Moment hierarchy for a compass-type model on a partly bond-decorated ruby lattice, K = (1, 0.8)

Spins 1/2 with Pauli matrices σ = (X, Y, Z) sit on the infinite ruby lattice with an extra site on each bond of one kind. Its 2D cell has twelve sites (A1 to A6, B1 to B6), and B6(0,−1) is B6 shifted by (0,−1) cells. Each cell's 18 bonds form two symmetry classes:
class 1, K₁ = 1: x-bonds A1–A2, A1–A6, A2–A6, A3–A4, A3–A5, A4–A5 (original bonds, making triangles)
class 2, K₂ = 0.8: y-bonds A1–B1, A1–B3, A2–B2, A2–B4, A6–B5, A6–B6; z-bonds A3–B2, A3–B6(0,−1), A4–B1, A4–B5(−1,0), A5–B3(0,−1), A5–B4(−1,0) (making dodecagons)
H = Σ K σᵞᵢσᵞⱼ counts each bond once. Here γ is the bond's own axis. Bound the ground-state energy per site, e.

Bounds and proved ranges are rounded outwards (lower ends down, upper ends up). Gaps and percentages come from the printed numbers.

Let k₁, k₂ be the means of ⟨σᵞσᵞ⟩ over each class. Then e = 0.5 k₁ + 0.8 k₂. A symmetry that permutes the bonds' axes permutes X, Y and Z with them, by a rotation that includes time reversal if the permutation is odd. Squares give a first bound. Products are symmetrized, so that anticommuting strings cancel, and a string outside H is bounded by ±1.
Call A1 site 0 and A2, A6, B1, B3 sites 1 to 4, with T₁ = X₀X₁+X₀X₂ and T₂ = Y₀Y₃+Y₀Y₄. For V = 1.6 + T₁ + 0.6 T₂,
  0 ≤ V² = 2.56 + 3.2 T₁ + 1.92 T₂ + T₁² + 1.2 T₁T₂ + 0.36 T₂².
On average T₁ = 2k₁, T₂ = 2k₂, T₁² = 2 + 2k₁, T₁T₂ = 0 and T₂² ≤ 4, so 8.4 k₁ + 3.84 k₂ ≥ −6.
Call B1 site 0 and A1, A4 sites 1 to 2, with T₁ = Y₀Y₁+Z₀Z₂. For V = 1.4 + T₁,
  0 ≤ V² = 1.96 + 2.8 T₁ + T₁².
On average T₁ = 2k₂ and T₁² = 2, so 5.6 k₂ ≥ −3.96.
Multiplying by 5/84 and 5/49 and adding gives e ≥ −0.7613.

Any state bounds e from above. These repeat a unit along the given cell vectors, perhaps with commuting or disjoint gates on top, so that interval arithmetic can evaluate them on the infinite lattice.
optimized unit | repeated by | e ≤
twelve unentangled spins | (1,0) (0,1) | −0.5656
twelve spins with 18 commuting gates exp(−iθSᶻSᶻ), one a bond, in local axes | (1,0) (0,1) | −0.6375
one 12-site cluster | (1,0) (0,1) | −0.6511
one 12-site cluster joined by two 4-site and one 3-site gate | (1,0) (0,1) | −0.6583

The matrix ⟨P†Q⟩ over any list of operators is positive semidefinite in every state. A ground state averaged over symmetries keeps its energy, so entries can be equated under translations and 12 point operations, and many vanish or coincide by spin symmetries and time reversal. Optimizing over the remaining entries, or moments, is a semidefinite program, whose dual certificate is verified in interval arithmetic. Lists are centred on A1 and B1, with 1 included, and reach is the sum of an operator's sites' distances from the centre, in bonds. For example, with A1, A2, B1, A6 as sites 0 to 3, the matrix's real part includes
P \ Q | X₀ | X₁ | X₃ | iZ₀Y₂
X₀ | 1 | k₁ | k₁ | k₂
X₁ | k₁ | 1 | k₁ | 0
X₃ | k₁ | k₁ | 1 | 0
iZ₀Y₂ | k₂ | 0 | 0 | 1

rung | operators added (how many at each centre) | moments | e ≥ | relative gap to −0.6583 | uncertified k₁, k₂ | seconds
1 | X, Y, Z to reach 1 (15+9); H's own bond strings to reach 1 (4+2) | 3 | −0.7609 | 16% | −0.39, −0.71 | <0.1
2 | X, Y, Z to reach 8 (315+312); H's own bond strings to reach 16 (145+138) | 436 | −0.7324 | 11% | −0.33, −0.71 | 0.6
3 | other Pauli strings on bonds to reach 16 (1160+1104) | 442 | −0.7324 | 11% | −0.33, −0.71 | 0.8
4 | products of spins two steps apart to reach 15 (2295+2250) | 740 | −0.7286 | 11% | −0.33, −0.71 | 2
5 | three-spin products to reach 14 (2700+2646) | 1198 | −0.6770 | 2.8% | −0.27, −0.68 | 5
6 | three-spin products to reach 23 (7560+7290) | 1874 | −0.6770 | 2.8% | −0.27, −0.68 | 16
Three-spin products live on connected triples.

Starting from rung 5's −0.6770, each group of operators is either dropped or extended by one shell:
operators | e ≥ if dropped | next reach (how many) | moments | e ≥ if extended
X, Y, Z | −0.6770 | not run | – | –
H's own bond strings | −0.6784 | not run | – | –
other Pauli strings on bonds | −0.6770 | not run | – | –
products of spins two steps apart | −0.6776 | not run | – | –
three-spin products | −0.7286 | 15 (3402+3294) | 1302 | −0.6770
Dropping three-spin products costs most, 0.0516 or 276% of that rung's gap.

Rung 5 raises the −0.7613 worked out above to −0.6770, with a separate certificate that isn't printed. So −0.6770 ≤ e ≤ −0.6583, which is 0.0927 to 0.1114 below the unentangled state's −0.5656. Diagonalizing 12 sites with periods (1,0) (0,1) gives an uncertified −0.6596. Minimizing and maximizing a mean under rung 5 and e ≤ −0.6583 bounds it too.
symmetry-averaged mean | rung 6, uncertified | best trial state | proved range
k₁ | −0.268 | −0.248 | −0.316 to −0.190
k₂ | −0.679 | −0.668 | −0.704 to −0.625

At other values of K₂, rung 5 and a state with commuting gates, its repeating unit and angles chosen afresh for each row, give these bounds, beside the rung's uncertified means:
K₂ | e ≥ | e ≤ | relative gap | k₁ | k₂
0.2 | −0.2832 | −0.2696 | 5.0% | −0.32 | −0.61
0.4 | −0.4101 | −0.3853 | 6.4% | −0.30 | −0.65
0.6 | −0.5422 | −0.5089 | 6.5% | −0.28 | −0.67
1 | −0.8134 | −0.7693 | 5.7% | −0.26 | −0.69
1.2 | −0.9509 | −0.9033 | 5.3% | −0.25 | −0.69
1.6 | −1.2281 | −1.1755 | 4.5% | −0.23 | −0.70